Excited levels of a Coulomb-plus-square-root potential for bottomonium, bounded by tangent power laws

In the continuum in three dimensions, H = −0.2∇² + V(r), in GeV and GeV⁻¹, for two quarks of mass 5, with V(r) = −0.35/r + 0.7√r. A level (n,ℓ) has n radial nodes and angular momentum ℓ. Bound (0,5), (1,4), (2,2), (0,6), (1,5), (0,8), (3,4), (6,0) and (0,20), with errors relative to each level's kinetic energy.

Bounds are rounded outwards (lower ones down, upper ones up). Errors and gaps come from the printed numbers.

Here V′ = 0.35/r² + 0.35/√r is positive, and V″ = −0.7/r³ − 0.175/r^(3/2). If V is a convex function of h(r), each tangent c + a h lies below V and bounds every level from below, by min–max. Concavity gives upper bounds. Any contact radius t is valid. The tables round the best t, and give the tangent's a and c, the level in the potential a h, and the bound that results. Errors are measured from the middle of the node count's intervals, in the last table.

For h = −1/r, rV″ + 2V′ = 0.525/√r is positive, so V is convex in h. Then a = 0.35(1 + t^(3/2)) and c = 1.05√t. The Coulomb levels give E ≥ c − 1.25a²/N², with N = n + ℓ + 1. This is best where t³V′ = 0.35(t + t^(5/2)) equals 0.4N².
level | N | t | a | c | level of a h | lower | error
(0,5) | 6 | 4.2 | 3.3626 | 2.1519 | −0.3926 | 1.759 | 8.7%
(1,4) | 6 | 4.2 | 3.3626 | 2.1519 | −0.3926 | 1.759 | 25%
(2,2) | 5 | 3.6 | 2.7407 | 1.9922 | −0.3756 | 1.616 | 46%
(0,6) | 7 | 4.8 | 4.031 | 2.3004 | −0.4145 | 1.885 | 7.8%
(1,5) | 7 | 4.8 | 4.031 | 2.3004 | −0.4145 | 1.885 | 22%
(0,8) | 9 | 6 | 5.494 | 2.5720 | −0.4658 | 2.106 | 6.1%
(3,4) | 8 | 5.4 | 4.742 | 2.4400 | −0.4392 | 2.000 | 43%
(6,0) | 7 | 4.8 | 4.031 | 2.3004 | −0.4145 | 1.885 | 79%
(0,20) | 21 | 11.9 | 14.718 | 3.6221 | −0.6140 | 3.008 | 2.7%

For h = r², rV″ − V′ = −1.05/r² − 0.525/√r is negative, so V is concave in h. Then a = 0.175(1/t³ + 1/t^(3/2)) and c = 0.525(√t − 1/t). The oscillator gives E ≤ c + M√(0.2a), with M = 4n + 2ℓ + 3. This is best where t³V′ = 0.35(t + t^(5/2)) equals 0.1M².
level | M | t | a | c | level of a h | upper | error
(0,5) | 13 | 4.5 | 0.020253 | 0.9970 | 0.8274 | 1.825 | 7.4%
(1,4) | 15 | 5.1 | 0.016514 | 1.0827 | 0.8620 | 1.945 | 19%
(2,2) | 15 | 5.1 | 0.016514 | 1.0827 | 0.8620 | 1.945 | 32%
(0,6) | 15 | 5.1 | 0.016514 | 1.0827 | 0.8620 | 1.945 | 6.3%
(1,5) | 17 | 5.7 | 0.013805 | 1.1613 | 0.8933 | 2.055 | 16%
(0,8) | 19 | 6.2 | 0.01207 | 1.2226 | 0.9335 | 2.157 | 5.0%
(3,4) | 23 | 7.3 | 0.0093225 | 1.3466 | 0.9931 | 2.340 | 27%
(6,0) | 27 | 8.3 | 0.00762454 | 1.4493 | 1.0544 | 2.504 | 42%
(0,20) | 43 | 12.2 | 0.0042031 | 1.7907 | 1.2467 | 3.038 | 2.1%

For h = √r, rV″ + V′/2 = −0.525/r² is negative, so V is concave in h. Then a = 0.7/t^(3/2) + 0.7 and c = −1.05/t. By scaling, E ≤ c + 0.2ε(5a)^(4/5), where ε is a node-count bound for −∇² + √r.
level | ε | t | a | c | level of a h | upper | error
(0,5) | 3.4425 | 4.4 | 0.775844 | −0.23864 | 2.03657 | 1.7980 | 0.81%
(1,4) | 3.5728 | 4.8 | 0.7665635 | −0.21875 | 2.09340 | 1.8747 | 2.3%
(2,2) | 3.5025 | 4.6 | 0.77095 | −0.2283 | 2.0616 | 1.834 | 5.4%
(0,6) | 3.6516 | 5 | 0.762610 | −0.21000 | 2.13074 | 1.9208 | 0.59%
(1,5) | 3.7705 | 5.3 | 0.757370 | −0.19811 | 2.18802 | 1.9900 | 1.7%
(0,8) | 4.0232 | 6.1 | 0.746462576 | −0.17213 | 2.30772 | 2.1356 | 0.33%
(3,4) | 4.1727 | 6.6 | 0.74128 | −0.1591 | 2.3802 | 2.222 | 2.9%
(6,0) | 4.3647 | 7.2 | 0.73623 | −0.1458 | 2.4761 | 2.331 | 8.1%
(0,20) | 5.6054 | 12.1 | 0.7166311 | −0.086777 | 3.112068 | 3.02530 | 0.059%

A validated node count gives the true levels. They are shown with the gap between the best bounds above, the uncertified kinetic energy and mean radius, and the local power 1 + rV″/V′ there:
level | E between | envelope gap | ⟨T⟩ | ⟨r⟩ | power
(0,5) | 1.79467 and 1.79468 | 9.5% | 0.409 | 4.46 | 0.36
(1,4) | 1.86514 and 1.86515 | 27% | 0.423 | 4.91 | 0.37
(2,2) | 1.8112 and 1.8113 | 52% | 0.422 | 4.77 | 0.37
(0,6) | 1.91828 and 1.91829 | 8.4% | 0.427 | 5.05 | 0.38
(1,5) | 1.98270 and 1.98271 | 24% | 0.440 | 5.48 | 0.39
(0,8) | 2.13405 and 2.13406 | 6.4% | 0.462 | 6.17 | 0.41
(3,4) | 2.2081 and 2.2082 | 46% | 0.481 | 6.89 | 0.42
(6,0) | 2.2895 and 2.2896 | 87% | 0.512 | 7.60 | 0.43
(0,20) | 3.024935 and 3.024936 | 2.8% | 0.623 | 12.1 | 0.47

Of the eight steps between these levels in order of energy, the envelopes prove (1,4) < (0,6), (1,5) < (0,8) and (6,0) < (0,20). Convexity in −1/r itself (Baumgartner–Grosse–Martin) puts (1,4) above (0,5) and (1,5) above (0,6), in fact by 0.070 and 0.064. Concavity in r² puts (2,2) below (1,4) and (1,4) below (0,6), in fact by 0.054 and 0.053.